He⁺ at 1 bohr from a dielectric, m = 1: finding a lower bound with a short, complete proof

An electron is kept in z > 0 by a hard wall, and is at distance b from a nucleus B of charge 2, fixed on the z axis at z = 1. Its distance from B's mirror image A is a. The medium behind the wall gives each charge an image of −0.2 times that charge. E is the lowest level with angular momentum 1 about the z axis. In atomic units, without the constant Coulomb energy between A and B,
  H = −∇²/2 + V, with V = 2/(5a) − 2/b − 1/(20z).
A large variational calculation gives a computed E, which guides the searches but is not used in the proofs. The task is to prove a lower bound without a basis set, and to find an upper bound.

The configurations are 0 ≤ a − b ≤ 2 ≤ a + b. Let c = (a² + b² − 4)/(2ab), the cosine of the angle between the directions to A and B. Also z = (a² − b²)/4. The lowest state is unique and has no nodes beyond those that its symmetry forces, so it is χ times a function of a and b, where χ = x + iy. As ∇²χ = 0, ∇²(χf) = χΔf, where Δf = ∇²f + 2∇χ·∇f/χ. Then
  |∇a|² = 1, |∇b|² = 1, ∇a·∇b = c, Δa = 4/a, Δb = 4/b.

The local energy of φ = χ exp(−S) is
  W = Hφ/φ = V + ΔS/2 − |∇S|²/2.
For any state ψ of this form, integration by parts gives ⟨ψ|H − W|ψ⟩ = ∫|∇ψ − ψ∇φ/φ|²/2 ≥ 0, so E ≥ inf W (Barta's inequality). Here S must be finite inside the region. It may have cusps, but no kink across a surface, which would add a delta function to W. To be checked by hand, the proof must be short, so allow at most 40 terms in the numerator of W minus a constant, as one fraction in a and b. Limits are for ε → 0⁺. Proved bounds are rounded outwards, the window comes from the printed bounds, and its percentage is rounded up.

A beam search adds simple terms to S one at a time, within that limit, with constants sized from the variational calculation. At each step it keeps up to three forms of S, judged by their gap to the computed E and the length of the numerator, and in all it tries about 40. The steps below retrace the start of the winning form, and show in hindsight that all but the last fall short of the final bound. Each new term is compared with others that are picked afterwards, from those that do clearly worse, or from the best few of those that are too long for the search.

Start with S = αb + βa + γ ln(a² − b²), for which
  W = 2(5β + 1)/(5a) + 2(α − 1)/b − 1/(20z) − 2γa²/(a² − b²)² − 2γb²/(a² − b²)² + 4γabc/(a² − b²)² − (β + 2γa/(a² − b²))²/2 − (α − 2γb/(a² − b²))²/2 − c(α − 2γb/(a² − b²))(β + 2γa/(a² − b²)).
A search over simple configurations finds a few that bound inf W from above.
  At a = 5.5, b = 4.5, W is W₁ = −α²/2 − 31αβ/33 − 2αγ/15 − β²/2 − 14βγ/55 − 2γ²/25 + 4α/9 + 4β/11 − 2γ/25 − 1939/4950.
  At a = 1.5, b = 0.5 (between A and B), W is W₂ = −α²/2 + αβ + 2αγ − β²/2 − 2βγ − 2γ² + 4α + 4β/3 − 2γ − 23/6.
  At a = 8, b = 6 (on the axis), W is W₃ = −α²/2 − αβ − αγ/7 − β²/2 − βγ/7 − γ²/98 + α/3 + β/4 − γ/98 − 61/210.
So inf W ≤ 8W₁/15 + W₂/6 + 3W₃/10 = −α²/2 − 314αβ/495 + 691αγ/3150 − β²/2 − 1971βγ/3850 − 9287γ²/24500 + 271α/270 + 389β/792 − 9287γ/24500 − 485939/519750, which is concave. Whatever the coefficients, that is at most −0.41.

Some candidates for a term δf, with all the coefficients optimized (computed):
  f | terms in the numerator | best δ | inf W
  1/(a + b) | 42 | −2.4 | −0.313
  ln(a + b) | 25 | 0.64 | −0.289
  a/(5 + b) | 54 | 2.3 | −0.353
  b/a | 33 | 0.64 | −0.328
The winning form has f = ln(a + b), for which Δf = 4/(a(a + b)) + 4/(b(a + b)) − 2(1 + c)/(a + b)², so that S = αb + βa + γ ln(a² − b²) + δ ln(a + b).
The winning form has two more terms, b²/a and b/a, which raise inf W to about −0.280 (computed). But no short proof is found beyond this step, so stop here.
This step's optimum has α ≈ 0.679, β ≈ 0.0384, γ ≈ −0.745 and δ ≈ 0.641. To leave room to round the coefficients, aim for E ≥ −0.29. No short proof of that is found, so settle for E ≥ −0.3. The best bound proved along the way is E ≥ −0.29, with S = 17b/25 + a/25 − 3 ln(a² − b²)/4 + 13 ln(a + b)/20, but its proof is not short enough to check by hand.

Round the coefficients to fractions one at a time, optimizing the rest again. Repeat with larger denominators, and keep the shortest proof found. With S = 7b/10 − 7 ln(a² − b²)/10 + 3 ln(a + b)/5,
  ∂S/∂a = 3/(5(a + b)) − 7a/(5(a² − b²)) = −(4a + 3b)/(5(a² − b²))
  ∂S/∂b = 7/10 + 3/(5(a + b)) + 7b/(5(a² − b²)) = (6a + 8b + 7a² − 7b²)/(10(a² − b²))
  ΔS = 14/(5b) + 12/(5a(a + b)) + 12/(5b(a + b)) − 6(1 + c)/(5(a + b)²) + 14a²/(5(a² − b²)²) + 14b²/(5(a² − b²)²) − 28abc/(5(a² − b²)²)
Multiply W + 0.3 by D = 200ab(a² − b²)², which is positive, one part at a time:
  D(V + 0.3) = −40a³b + 40ab³ − 400a⁵ + 80a⁴b + 800a³b² − 160a²b³ − 400ab⁴ + 80b⁵ + 60a⁵b − 120a³b³ + 60ab⁵
  DΔS/2 = 240a² + 640ab + 240b² + 180a⁴ − 360a²b² + 180b⁴ + 280a⁵ − 560a³b² + 280ab⁴
  D|∇S|²/2 = 4ab(4a + 3b)² − 2(4a + 3b)(6a + 8b + 7a² − 7b²)(−4 + a² + b²) + ab(6a + 8b + 7a² − 7b²)²
    = 192a² + 400ab + 192b² + 224a³ + 168a²b − 224ab² − 168b³ − 48a⁴ + 96a²b² − 48b⁴ − 56a⁵ + 42a⁴b + 112a³b² − 84a²b³ − 56ab⁴ + 42b⁵ + 49a⁵b − 98a³b³ + 49ab⁵
  N = D(W + 0.3) = 48a² + 240ab + 48b² − 224a³ − 168a²b + 224ab² + 168b³ + 228a⁴ − 40a³b − 456a²b² + 40ab³ + 228b⁴ − 64a⁵ + 38a⁴b + 128a³b² − 76a²b³ − 64ab⁴ + 38b⁵ + 11a⁵b − 22a³b³ + 11ab⁵
Put a = 1 + v + w and b = 1 − v + w, with 0 ≤ v ≤ 1 and w ≥ 0. Then
  N = 336 − 1728v + 672w + 3040v² − 3616vw + 336w² − 1472v³ + 6528v²w − 2048vw² − 176v⁴ − 3104v³w + 3456v²w² − 160vw³ − 352v⁴w − 1632v³w² + 288v²w³ − 176v⁴w² + 176v²w⁴
    = (1 − v)(2 − 5v)²(71 + 7v + 150w + 14vw + 74w²) + 4w(1 − 2vw)²(17 + 10w) + 17(1 − 2vw)²(1 − v) + (1 − v)(35 + 4w + 12v² + 118v³w²) + v²(1 + 2w + 58w²)(1 − v²) + 44v²w + 16v³w + 168v³w² + 16v²w³ + 16v²w⁴
In the final forms, every term is a product of squares and of factors that are nonnegative in the allowed ranges, so W ≥ −0.3 everywhere, and E ≥ −0.3.

For an upper bound, try ψ = χP exp(−S), with S = α(a + b) and P equal to (a² − b²) times a polynomial. With the parameters optimized (computed), a constant polynomial gives −0.2617.
For one more term in it, 13 candidates are tried. The best, and a few of those that do clearly worse, would give:
  a³: −0.2658
  b²: −0.2620
  ab: −0.2625
Keep a³.

Take S = 3(a + b)/5 and P = (99 + a³)(a² − b²). By the variational principle E ≤ ⟨WP² + |∇P|²/2⟩/⟨P²⟩, where ⟨X⟩ is the mean of X with weight |χ|² exp(−2S). Here
  W = V + ΔS/2 − |∇S|²/2 = 8/(5a) − 4/(5b) − 1/(20z) − 9(1 + c)/25
  P² = 9801a⁴ − 19602a²b² + 9801b⁴ + 198a⁷ − 396a⁵b² + 198a³b⁴ + a¹⁰ − 2a⁸b² + a⁶b⁴
  |∇P|²/2 = 19602a² + 19602b² − 39204abc + 990a⁵ − 198a³b² − 1386a⁴bc + 594a²b³c + 25a⁸/2 − 13a⁶b² + 9a⁴b⁴/2 − 10a⁷bc + 6a⁵b³c
Put a = λ + μ and b = λ − μ. The volume element times |χ|² is proportional to (1 − μ²)(λ² − 1)(λ² − μ²), with μ from 0 to 1 and λ from 1 to ∞. Every integrand is then a polynomial times exp(−kλ), and the integrals Aₙ of λⁿ exp(−kλ) obey Aₙ = A₀ + nAₙ₋₁/k.
With the exact means, ⟨P²⟩ ≈ 677520 and ⟨WP² + |∇P|²/2⟩ ≈ −179840, which proves E ≤ −0.2654.

Together, −0.3 ≤ E ≤ −0.2654, a window of 0.0346. The continuum for this symmetry starts at −0.00125, so the state is bound, and the window is at most 14% of its binding energy.